Bounds on the inversion barrier of PH₂Li

PH₂Li has the mirror plane yz, with z pointing from P to Li and the PH₂ bisector tilted by ω from −z towards +y. The geometries, and the symmetries whose lowest states are wanted, are (each labelled in its own group):
ω | P–H | P–Li | ∠HPH | state | configuration
0° | 1.42 Å | 2.18 Å | 99° | ¹A₁ in C₂v | 5a₁² 2b₁² 6a₁² 2b₂²
20° | 1.42 Å | 2.20 Å | 99° | ¹A′ in Cs | 6a′² 2a″² 7a′² 8a′²
89° | 1.44 Å | 2.35 Å | 92° | ¹A′ in Cs | 6a′² 2a″² 7a′² 8a′²

At each geometry Ĥ is the Coulomb Hamiltonian of 8 electrons (12 more are frozen) in 9 orbitals: the highest occupied orbitals of restricted Hartree–Fock in cc-pVTZ, and the virtual combinations that complete the ANO-RCC-MB space by largest overlap, less the highest. Its rounded integrals define a finite-basis problem, not the continuum one. Bound the energy differences, in mEh, from k Lanczos steps on each Hartree–Fock (HF) determinant. Bounds are rounded outwards. Widths are taken from the printed bounds; other table entries, intermediate steps and diagnostics use unrounded values.

As exceptions, Ritz differences, bounds on differences and percentages based on them come from bounds that are already rounded. The percentage after “at least” is rounded down.

Count each spectrum from its own HF energy (−349.360 Eh at 89°), so that the first Lanczos element is a₁ = 0. Later diagonal elements are a_k, and off-diagonal ones b_k. β is the second level rounded down, proved by an untimed Cholesky factorization of the whole matrix with its lowest state lifted. Percentages are the largest uncertified weights of excitations.
ω | HF energy | states | second level | β | largest part of b₁² | b₁ | a₂ | b₂
0° | 7.48458 | 1408 | 89% 2b₂ → 3b₂ | 155 | 29% 2b₁² → 4b₁² | 142.46 | 1254.39 | 422.25
20° | 6.66746 | 2688 | 92% 8a′ → 9a′ | 59 | 30% 2a″² → 4a″² | 141.77 | 1254.11 | 418.84
89° | 0 | 2688 | 91% 8a′ → 9a′ | 85 | 31% 2a″² → 4a″² | 139.20 | 1172.47 | 397.60

The lowest Ritz value U is an upper bound, and Temple's U − σ²/(β − U) a lower one. Lehmann's, the best from the same moments, is the lowest level after adding the diagonal element that makes β an eigenvalue. Take k = 2. At 89°, U = 1172.47/2 − √(1172.47²/4 + 139.20²) ≈ −16.30, with the residual σ = 397.60×16.30/√(139.20² + 16.30²) = 46.24, so Temple gives −16.30 − 46.24²/101.30 ≈ −37.5. Lehmann's extra element is 85 + 397.60²/(1172.47 − 85 + 139.20²/85) = 205.2, which gives −35.3. At 0°, U = 1254.39/2 − √(1254.39²/4 + 142.46²) ≈ −15.98, with the residual σ = 422.25×15.98/√(142.46² + 15.98²) = 47.07, so Temple gives −15.98 − 47.07²/170.98 ≈ −29.0. Lehmann's extra element is 155 + 422.25²/(1254.39 − 155 + 142.46²/155) = 299.9, which gives −27.6.

To enclose the difference between 0° and 89° (uncertified, 7.672), start from that of the HF energies, add a bound on the first one's correlation energy, and subtract the opposite bound on the second's. The correlation energies shown use Lehmann's bound:
k | ms | correlation, 89° | correlation, 0° | Ritz difference (no bound) | Temple | Lehmann | width/difference
1 | 10 | [−228.0, 0] | [−131.0, 0] | 7.5 | [−123.6, 235.5] | [−123.6, 235.5] | 47
2 | 19 | [−35.3, −16.2] | [−27.6, −15.9] | 7.8 | [−5.4, 29.1] | [−4.0, 26.9] | 4.0
3 | 29 | [−22.5, −18.2] | [−21.0, −17.9] | 7.78 | [3.2, 13.5] | [4.6, 12.1] | 0.98
4 | 38 | [−20.5, −18.6] | [−19.8, −18.5] | 7.58 | [5.2, 11.2] | [6.2, 9.5] | 0.43
6 | 57 | [−19.49, −18.99] | [−19.17, −18.90] | 7.57 | [6.82, 8.87] | [7.30, 8.08] | 0.10
8 | 76 | [−19.35, −19.13] | [−19.107, −19.030] | 7.58 | [7.156, 8.805] | [7.507, 7.805] | 0.039
10 | 95 | [−19.298, −19.212] | [−19.095, −19.072] | 7.62 | [7.483, 8.089] | [7.601, 7.711] | 0.014
12 | 120 | [−19.283, −19.251] | [−19.091, −19.085] | 7.65 | [7.624, 7.873] | [7.644, 7.683] | 0.0051
16 | 150 | [−19.278, −19.273] | [−19.089, −19.088] | 7.67 | [7.666, 7.693] | [7.668, 7.675] | 0.00091

Against the uncertified −19.28 and −19.09, the printed upper bounds at k = 4 are off by 0.68 and 0.59, which cancel to 0.09 in their difference. In the enclosure they add, along with Lehmann's 1.22 and 0.71, to 3.2 before its own rounding. The first row to prove that 0° lies above 89° is k = 3. Correlation within this space raises the difference by at least 2.4%.

ω | largest weights (uncertified) | correlation, k = 16 | above 89° | kJ/mol | CCSD(T), kJ/mol
0° | 98% RHF | [−19.089, −19.088] | [7.668, 7.675] | [20.13, 20.16] | 26.6
20° | 97% RHF | [−18.887, −18.882] | [7.053, 7.064] | [18.51, 18.55] | 24.1
89° | 97% RHF | [−19.278, −19.273] | 0 | 0 | 0

No other symmetry of the same spin in this space falls below these bounds. So in this model any path from 89° through the 0° geometry climbs at least 20.13 kJ/mol; other paths are not bounded. The last column, uncertified, correlates the valence electrons in all of cc-pVTZ. It puts 0° 32% above the middle of its interval, an effect of the small space that the bounds do not cover.